Do the charges −1, −1.1 and 1.05 bind at masses 1, 2/3 and 1/2?

In the 3D continuum (ħ = 1), three particles with masses 1, 2/3 and 1/2 and charges −1, −1.1 and 1.05 have
H = p₁²/2 + 3p₂²/4 + p₃² + 1.1/r₁₂ − 1.05/r₁₃ − 1.155/r₂₃.
E is the bottom of the spectrum at zero total momentum.

Final and intermediate bounds are rounded outwards (lower ones down, upper ones up), with their coefficients rounded in the safe direction. Percentages come from the printed numbers.

1. The threshold. The atom 13 has reduced mass 1/3 and energy −0.18375 and the atom 23 has reduced mass 2/7 and energy −0.190575, so binding means E < −0.190575. Far away, particle 1 feels 1/(20r), so any binding has to come from short distances.

2. One exponential. Any state's mean energy bounds E from above. Put r₁₂ = x + y, r₁₃ = x + z, r₂₃ = y + z, with volume r₁₂r₁₃r₂₃ dx dy dz. For the weight exp(−αx − βy − γz), let Π = αβγ. In units of 1/Π³, the overlap (the integral of 1) is 2(α + β + γ)(αβ + αγ + βγ) − 4Π, and the integral of 1/r₁₂ is 2α²β² + (α + β + γ)Π. By parts, ψ = e^(−F) has ⟨p²⟩ = ⟨∇²F⟩/2. Between two exponentials with exponents a, b and a′, b′ at a particle, its p² gives (a + b)(a′ + b′) − (ab′ + a′b)(1 − cos θ), with θ the angle there, and the integral of 1 − cos θ₁ is 4α²(β + γ). Take ψ = exp(−r₁₃/2 − 13r₂₃/2).
ψ² has (α, β, γ) = (1, 13, 14), Π = 182 and overlap 2·28·209 − 4·182 = 10976. 1/r₁₂ gives 2·13² + 5096 = 5434, 1/r₁₃ gives 2·14² + 5096 = 5488 and 1/r₂₃ gives 2·182² + 5096 = 71344.
Then p₁² gives (1/2)·5488 = 2744, p₂² gives (13/2)·71344 = 463736 and p₃² gives (1/2)·5488 + (13/2)·71344 = 466480. The kinetic energy is (1/2)·2744 + (3/4)·463736 + 466480 = 815654 and the net attraction is −1.1·5434 + 1.05·5488 + 1.155·71344 = 82187.32.
Multiplying the exponents by λ gives ⟨H⟩ ≤ 74.3125λ² − 7.48791λ. At λ ≈ 0.05038, E ≤ −7.48791²/(4·74.3125) ≤ −0.18862. That is 1.0% above −0.190575.

3. Two exponentials. Take ψ = φ + 0.9χ, with φ = exp(−4r₁₃ − r₂₃) and χ = exp(−r₁₃ − 4r₂₃).
φ² has (α, β, γ) = (8, 2, 10), Π = 160 and overlap 2·20·116 − 4·160 = 4000. 1/r₁₂ gives 2·16² + 3200 = 3712, 1/r₁₃ gives 2·80² + 3200 = 16000 and 1/r₂₃ gives 2·20² + 3200 = 4000.
Then p₁² gives 4·16000 = 64000, p₂² gives 4000 and p₃² gives 4·16000 + 4000 = 68000. The kinetic energy is (1/2)·64000 + (3/4)·4000 + 68000 = 103000 and the net attraction is −1.1·3712 + 1.05·16000 + 1.155·4000 = 17336.8.
φχ has (α, β, γ) = (5, 5, 10), Π = 250 and overlap 2·20·125 − 4·250 = 4000. 1/r₁₂ gives 2·25² + 5000 = 6250, 1/r₁₃ gives 2·50² + 5000 = 10000 and 1/r₂₃ gives 2·50² + 5000 = 10000. The three 1 − cos θ give 1500, 1500 and 4000.
Then p₁² gives 4·4000 = 16000, p₂² gives 4·4000 = 16000 and p₃² gives 25·4000 − 17·4000 = 32000. The kinetic energy is (1/2)·16000 + (3/4)·16000 + 32000 = 52000 and the net attraction is −1.1·6250 + 1.05·10000 + 1.155·10000 = 15175.
χ² has (α, β, γ) = (2, 8, 10), Π = 160 and overlap 2·20·116 − 4·160 = 4000. 1/r₁₂ gives 2·16² + 3200 = 3712, 1/r₁₃ gives 2·20² + 3200 = 4000 and 1/r₂₃ gives 2·80² + 3200 = 16000.
Then p₁² gives 4000, p₂² gives 4·16000 = 64000 and p₃² gives 4000 + 4·16000 = 68000. The kinetic energy is (1/2)·4000 + (3/4)·64000 + 68000 = 118000 and the net attraction is −1.1·3712 + 1.05·4000 + 1.155·16000 = 18596.8.
Relative to φ², the other two have the weights 1.8·(16/25)³ = 0.4718592 and 0.81·1³ = 0.81. The sums are about 9127.437 for the norm, 223116.7 for the kinetic energy and 39560.67 for the attraction.
Multiplying the exponents by λ gives ⟨H⟩ ≤ 24.4447λ² − 4.33425λ. At λ ≈ 0.08865, E ≤ −4.33425²/(4·24.4447) ≤ −0.19212.

Result: E ≤ −0.19212. The system is bound by at least 0.19212 − 0.190575 ≥ 0.00154, or about 0.81% of the atom's binding energy, which step 2's state missed. A large basis gives −0.19750 (uncertified), so the proof finds about 22% of the binding.
Step 3's state has ⟨1/r₁₂⟩ ≤ 0.0940, ⟨1/r₁₃⟩ ≈ 0.233 and ⟨1/r₂₃⟩ ≈ 0.211. So it stays below −0.190575 while the coefficient of 1/r₁₂ is under 1.1 + 0.00154/0.0940 ≥ 1.116.

Second case. Three particles with masses 1, 2/3 and 1/2 and charges −1, −1 and 1.1 have
H = p₁²/2 + 3p₂²/4 + p₃² + 1/r₁₂ − 1.1/r₁₃ − 1.1/r₂₃.

1. The threshold. The atom 13 has reduced mass 1/3 and energy −121/600 and the atom 23 has reduced mass 2/7 and energy −121/700, so binding means E < −121/600 ≈ −0.20167. Far away, particle 2 feels −1/(10r), which guarantees some binding but not how much.

2. One exponential. Take ψ = exp(−r₁₂/2 − 7r₁₃ − r₂₃/2).
ψ² has (α, β, γ) = (15, 2, 15), Π = 450 and overlap 2·32·285 − 4·450 = 16440. 1/r₁₂ gives 2·30² + 14400 = 16200, 1/r₁₃ gives 2·225² + 14400 = 115650 and 1/r₂₃ gives 2·30² + 14400 = 16200.
Then p₁² gives (1/2)·16200 + 7·115650 = 817650, p₂² gives (1/2)·16200 + (1/2)·16200 = 16200 and p₃² gives 7·115650 + (1/2)·16200 = 817650. The kinetic energy is (1/2)·817650 + (3/4)·16200 + 817650 = 1238625 and the net attraction is −16200 + 1.1·115650 + 1.1·16200 = 128835.
Multiplying the exponents by λ gives ⟨H⟩ ≤ 75.3422λ² − 7.83667λ. At λ ≈ 0.05201, E ≤ −7.83667²/(4·75.3422) ≤ −0.20378. That is 1.0% below −121/600.

3. Two exponentials. Take ψ = φ + χ, with φ = exp(r₁₂ − 5r₁₃ − 8r₂₃) and χ = exp(−r₁₂ − 9r₁₃ − r₂₃).
φ² has (α, β, γ) = (8, 14, 26), Π = 2912 and overlap 2·48·684 − 4·2912 = 54016. 1/r₁₂ gives 2·112² + 139776 = 164864, 1/r₁₃ gives 2·208² + 139776 = 226304 and 1/r₂₃ gives 2·364² + 139776 = 404768.
Then p₁² gives −164864 + 5·226304 = 966656, p₂² gives −164864 + 8·404768 = 3073280 and p₃² gives 5·226304 + 8·404768 = 4369664. The kinetic energy is (1/2)·966656 + (3/4)·3073280 + 4369664 = 7157952 and the net attraction is −164864 + 1.1·226304 + 1.1·404768 = 529315.2.
φχ has (α, β, γ) = (14, 9, 23), Π = 2898 and overlap 2·46·655 − 4·2898 = 48668. 1/r₁₂ gives 2·126² + 133308 = 165060, 1/r₁₃ gives 2·322² + 133308 = 340676 and 1/r₂₃ gives 2·207² + 133308 = 219006. The three 1 − cos θ give 25088, 11988 and 48668.
Then p₁² gives 40·48668 + 4·25088 = 2047072, p₂² gives 14·48668 − 7·11988 = 597436 and p₃² gives 130·48668 − 77·48668 = 2579404. The kinetic energy is (1/2)·2047072 + (3/4)·597436 + 2579404 = 4051017 and the net attraction is −165060 + 1.1·340676 + 1.1·219006 = 450590.2.
χ² has (α, β, γ) = (20, 4, 20), Π = 1600 and overlap 2·44·560 − 4·1600 = 42880. 1/r₁₂ gives 2·80² + 70400 = 83200, 1/r₁₃ gives 2·400² + 70400 = 390400 and 1/r₂₃ gives 2·80² + 70400 = 83200.
Then p₁² gives 83200 + 9·390400 = 3596800, p₂² gives 83200 + 83200 = 166400 and p₃² gives 9·390400 + 83200 = 3596800. The kinetic energy is (1/2)·3596800 + (3/4)·166400 + 3596800 = 5520000 and the net attraction is −83200 + 1.1·390400 + 1.1·83200 = 437760.
Relative to φ², the other two have the weights 2·(208/207)³ ≈ 2.029126 and (91/50)³ = 6.028568. The sums are about 411274.5 for the norm, 48655670 for the kinetic energy and 4082685 for the attraction.
Multiplying the exponents by λ gives ⟨H⟩ ≤ 118.305λ² − 9.92691λ. At λ ≈ 0.04195, E ≤ −9.92691²/(4·118.305) ≤ −0.20824.

Result: E ≤ −0.20824. The system is bound by at least 0.20824 − 121/600 ≥ 0.00657, or about 3.3% of the atom's binding energy. A large basis gives −0.21256 (uncertified), so the proof finds about 60% of the binding.
Step 3's state has ⟨1/r₁₂⟩ ≤ 0.103, ⟨1/r₁₃⟩ ≈ 0.334 and ⟨1/r₂₃⟩ ≈ 0.138. So it stays below −121/600 while the coefficient of 1/r₁₂ is under 1 + 0.00657/0.103 ≥ 1.063.